A one-dimensional complex A₅B with contact forces

The real line holds five bosons A of mass 2 and charge −1 and one particle B of mass 1 and charge 4. H = Σpᵢ²/2mᵢ + Σgᵢⱼδ(xᵢ − xⱼ) over 15 pairs (ħ = 1), with the charges' products g(AA) = 1 and g(AB) = −4. Is A₅B stable, and where is the bottom E of its spectrum?

Decimal bounds are rounded outwards (lower ones down, upper ones up). Percentages come from the printed bounds.

A pair of reduced mass μ has the cusp exp(−κ|x|), with κ = −μg: κ(AA) = −1 × 1 = −1 and κ(AB) = 4 × 2/3 = 8/3. So AB is bound at −½ × 8/3 × 4 = −16/3.

Hall–Post: the internal kinetic energy is the sum of the pairs' relative ones with weights (mᵢ + mⱼ)/11, and each weight divides that pair's energy. Dropping the AA repulsion leaves E ≥ −5 × (16/3)/(3/11) = −880/9 ≥ −97.7778.

Barta: E is at least the least Hψ/ψ of any positive ψ. The product ψ of the 15 cusps cancels every δ, and decays in each gap at the rate a = Σκ of the pairs spanning it. With vᵢ = −∂ᵢ ln ψ/mᵢ, the three orderings up to reflection have
ordering | a | v | Hψ/ψ = −Σ½mv²
AAAAAB | −4/3, −2/3, 2, 20/3, 40/3 | 2/3, −1/3, −4/3, −7/3, −10/3, 40/3 | −4/9 − 1/9 − 16/9 − 49/9 − 100/9 − 800/9 = −970/9
AAAABA | −4/3, −2/3, 2, 20/3, −4/3 | 2/3, −1/3, −4/3, −7/3, 8, −2/3 | −4/9 − 1/9 − 16/9 − 49/9 − 32 − 4/9 = −362/9
AAABAA | −4/3, −2/3, 2, −2/3, −4/3 | 2/3, −1/3, −4/3, 8/3, 1/3, −2/3 | −4/9 − 1/9 − 16/9 − 32/9 − 1/9 − 4/9 = −58/9
The least value, in AAAAAB, proves E ≥ −970/9 ≥ −107.7778. The rate between A and A₄B is −4/3, so ψ is not normalizable and is no trial state.

The v need not be a gradient. Squaring ∂ᵢ + mᵢvᵢ proves E ≥ −max Σ½mv² whenever the separation speeds of two neighbours, before and after their exchange, add up to at least −2g: −2 for AA and 8 for AB. The optimum rounds to this, with v reversed and negated in mirror images.
ordering | v | Σ½mv²
AAAAAB | 0, 0, −0.06, −1.06, −2.06, 6.39 | 25.78685
AAAABA | 0, −0.62, −1.62, −2.62, 3.55, 3.1 | 25.78445
AAABAA | −0.85, −1.85, −2.85, 1.15, 2.98, 1.98 | 25.72955
In AAAABA, for instance, AA has 2 × (−0.62) = −1.24, AA has 2 × (−1) = −2, AB has 6.17 + 1.83 = 8 with AAABAA and BA has −0.45 + 8.45 = 8 with AAAAAB. Hence E ≥ −25.78685.

For an upper bound, let the rate in a gap depend freely on the two groups that it separates: a = 2.1 for A–A₄B, 8.6 for B–A₅, 4.5 for A₂–A₃B, 7.8 for AB–A₄ and 6.5 for A₃–A₂B.
ordering | probability | v | Σ½mv² | contacts Σga
AAAAAB | 0.0820 | −1.05, −1.2, −1, −0.65, −0.4, 8.6 | 41.11 | 2.1 + 4.5 + 6.5 + 7.8 − 34.4 = −13.5
AAAABA | 0.3359 | −1.05, −1.2, −1, −0.65, 5.7, 1.05 | 21.31 | 2.1 + 4.5 + 6.5 − 31.2 − 8.4 = −26.5
AAABAA | 0.5821 | −1.05, −1.2, −1, 2, 1.2, 1.05 | 8.085 | 2.1 + 4.5 − 26 − 18 + 2.1 = −35.3
The unrounded entries give E ≤ −15.3212, and sums of 3, 8 and 24 such functions, which lack in–out correlation between identical particles, give −15.6302, −15.8523 and −15.9842 (0.84 s).

Against E ≤ −15.9842, relative gaps are 512% for Hall–Post, 574% for Barta and 61% for the unrounded v, whose bound is −25.7670 (10 ms). Dropping the AA repulsion lowers that to −37.361.

The same bound on the fragments gives thresholds of at least −21.4731 for A + A₄B, at least −16.5891 for A₂ + A₃B, at least −11.0896 for A₃ + A₂B, −16/3 for AB + A₄ and 0 for B + A₅. The upper bound is not below the value for A + A₄B, so stability is left open.